A Landau-level droplet of ten spin-polarized fermions at L = 87 with inverse-square repulsion: bounds from smaller clusters

Ten spin-polarized fermions in the plane are restricted to one Landau level, with orbitals of angular momentum 0, 1, 2, … and total angular momentum L = 87, which leaves 22,367 states. A pair of relative angular momentum m (odd) has the energy V_m = 1/m, which is 1/r² in the lowest level, scaled. Bound the least interaction energy E.

Bounds are rounded outwards (lower ones down, upper ones up), the certificate's constant down, and the first term of each S(x) up. Gaps come from the printed numbers.

The energy is Σ V_m n_m, where n_m ≥ 0 is the mean number of pairs with that m, so conditions on the n_m bound it from below. The m of the 45 pairs sum to 10/2 times the part of L that isn't in the centre of mass, so Σ m n_m ≤ 10·87/2 = 435, a mean m ≤ 29/3. The optimum, on the convex hull of V_m, is n₉ = 30 and n₁₁ = 15, with V₉ = 1/9 and V₁₁ = 1/11, so E ≥ 30·(1/9) + 15·(1/11) → 4.69.

The guiding-centre structure factor at wave number √x is a mean square. Averaged over directions, that says S(x) = 5 exp(x/2) + Σ n_m L_m(x) ≥ 0, with Laguerre's L_m. With the first term rounded up, that optimum has S(0.4) ≈ 6.11 + 30·(−0.492) + 15·(−0.445) ≈ −15.3. Imposing it at 19 points up to x = 5 gives 8.13, at n₃ ≈ 16.34, n₅ ≈ 4.42, n₁₁ ≈ 15.36, n₂₁ ≈ 4.65 and n₂₃ ≈ 4.22 (rounded afterwards). The rounded certificate is V_m ≥ 0.4341 − 0.0194 m + 0.378 L_m(0.4) + 0.0163 L_m(1) + 0.0588 L_m(1.2) for m = 1, 3, …, 87, so E ≥ 45·0.4341 − 0.0194·435 − 0.378·6.11 − 0.0163·8.25 − 0.0588·9.12 ≥ 8.11. The unrounded certificate, which isn't printed, proves the stronger 8.13.

Clusters give another bound. Let e_k(M) be the least energy of k particles with angular momentum M. Any k of the ten have the same energy per pair as the whole, and a mean internal M ≤ 87(k − 1)/9, so the lower convex hull of e_k over all M ≤ 87 bounds that energy. Only M near the mean are listed, but the hull also takes in the others, bounded by diagonalization or by the hull for k − 1.
k = 3, mean M ≤ 58/3: for M = 15 to 24, e₃ ≥ 0.4305, 0.4305, 0.4269, 0.3541, 0.3541, 0.3525, 0.3007, 0.3007, 0.2997, 0.2613. The hull rests on M = 18 and 21, so E ≥ (45/3)·[(5/9)·0.3541 + (4/9)·0.3007] ≥ 4.95.
k = 4, mean M ≤ 29: for M = 24 to 34, e₄ ≥ 1.0003, 0.9858, 0.8515, 0.8515, 0.836, 0.8281, 0.7266, 0.7266, 0.7149, 0.7078, 0.6344. The hull rests on M = 26 and 30, so E ≥ (45/6)·[(1/4)·0.8515 + (3/4)·0.7266] ≥ 5.68.

From above, the best single configuration, in the orbitals 0, 1, 2, 9, 10, 11, 12, 13, 14, 15, has n₁, n₃, …, n₁₅ ≈ 5.21, 7.03, 6.01, 5.39, 4.69, 3.52, 2.26, 1.48 and, from all its unrounded n_m, E ≤ 11.09. Diagonalization gives 3.47, 9.64, 5.74, 4.15, 4.06, 3.77, 3.05, 2.32 and E ≤ 10.03.
bound | largest matrix | E ≥ | gap/10.03 | time
pairs | 1 | 4.69 | 53% | –
pairs and S(x) | 1 | 8.13 | 19% | 0.1 s
k = 3 | 48 | 4.95 | 51% | 10 ms
k = 4 | 411 | 5.68 | 43% | 0.1 s

For L = 84 to 89, the best of these methods, rerun at each L, put E in [8.42, 10.53], [8.32, 10.20], [8.22, 10.20], [8.13, 10.03], [8.03, 10.03], [7.93, 9.84].